Laser alignment of 1-methyltetrazole at 20 GW/cm²

Treat 1-methyltetrazole (SMILES Cn1cnnn1) as a rigid rotor with polarizabilities 9.25, 7.89 and 5.16 Å³ along its principal axes of inertia a, b and c (B3LYP/def2-SVPD), in a linearly polarized, nonresonant laser. With no angular momentum about the polarization, a state is a function of the polarization's direction n = (x, y, z) in that frame. In GHz, with L = −i n×∇ on the unit sphere, rounded rotational constants, a coupling of 0.3163 per Å³·GW/cm² and an isotropic shift dropped,

H = 9.85 L_x² + 3.81 L_y² + 2.8 L_z² − 25.9x² − 17.3y².

Ignoring nuclear spin, bound the ground level E, the distance δ to the lowest level that is odd under n → −n, and the alignment ⟨x²⟩. All claims are about this model, not about experiment.

Bounds, including derived ones, are rounded outwards (lower ones down, upper ones up). Percentages come from the printed numbers.

Write X = x², Y = y² and Z = z², so that X + Y + Z = 1. Since ‖(iL_x − w·yz)ψ‖² ≥ 0, L_x² ≥ w(Z − Y) − w²YZ for any real w, and cyclically for the other axes. The choices w = (−0.5, 1.75, −1.26) give

9.85 L_x² ≥ −4.925(Z − Y) − 2.4625YZ,
3.81 L_y² ≥ 6.6675(X − Z) − 11.668125ZX,
2.8 L_z² ≥ −3.528(Y − X) − 4.44528XY,

so H ≥ U ≈ −15.7045X − 15.903Y − 11.5925Z − 2.4625YZ − 11.6681ZX − 4.4453XY. A quadratic on a triangle is lowest at a corner, or at a stationary point of an edge or of the inside. The corners give −15.7045, −15.9030 and −11.5925, and the stationary points −16.9278 at (0.676, 0, 0.324), −16.9173 at (0.478, 0.522, 0) and −16.9555 at (0.574, 0.247, 0.179). Hence E ≥ −16.956, where the potential alone gives −25.9.

The table shows what each square is worth, with the other w's optimized again. If the w's add to zero, U is the local energy of the exponential of a quadratic form, as in Barta's method. Slack is the distance to the best upper bound below, −16.081018754, relative to the zero-point energy 9.82.

choice | bound | slack
all three free | −16.956 | 8.9%
sum zero: (−0.5, 1.76, −1.26) | −16.957 | 8.9%
without 9.85 L_x² | −18.03 | 20%
without 3.81 L_y² | −19.52 | 35%
without 2.8 L_z² | −18.41 | 24%

Here the third free parameter gains almost nothing over Barta's form.

From above, a constant has energy −43.2/3, so E ≤ −14.400, too high by 17% of the zero-point energy. To converge, keep the spherical harmonics of one parity up to degree J (Ritz's upper bound), and among the rest replace the potential by −25.9. That lowers H and leaves only degree J + 2 coupled, while higher degrees lie above 2.8(J + 4)(J + 5) − 25.9.

J (even, odd) | E | odd level | δ | time
0, 1 | [−17.2, −14.4] | [−13.25, −12.38] | [1.1, 4.9] | 10 ms
2, 3 | [−16.086, −16.054] | [−13.0398, −13.0351] | [3.014, 3.051] | 10 ms
4, 5 | [−16.081024, −16.080951] | [−13.0392614, −13.0392554] | [3.04168, 3.04177] | 20 ms
6, 7 | [−16.081018809, −16.081018754] | [−13.039261061, −13.039261057] | [3.04175, 3.04176] | 20 ms

This passes the three squares at J = 2. Without the laser δ would be 6.61, so it is now 0.46 of that. E is concave in the coefficient 25.9 of −x², with slope −⟨x²⟩. It is at least −15.93203 at 25.6 and −16.23099 at 26.2, and at most −16.08101 midway. So (−15.93203 + 16.08101)/0.3 ≤ ⟨x²⟩ ≤ (−16.08101 + 16.23099)/0.3, and the a axis of 1-methyltetrazole has 0.4966 ≤ ⟨x²⟩ ≤ 0.5000. The last Ritz state has means (0.498, 0.277, 0.225) for (X, Y, Z), uncertified.

Gaps and ratios use the printed bounds unless stated. Intermediate decimals and uncertified values are each rounded from full precision.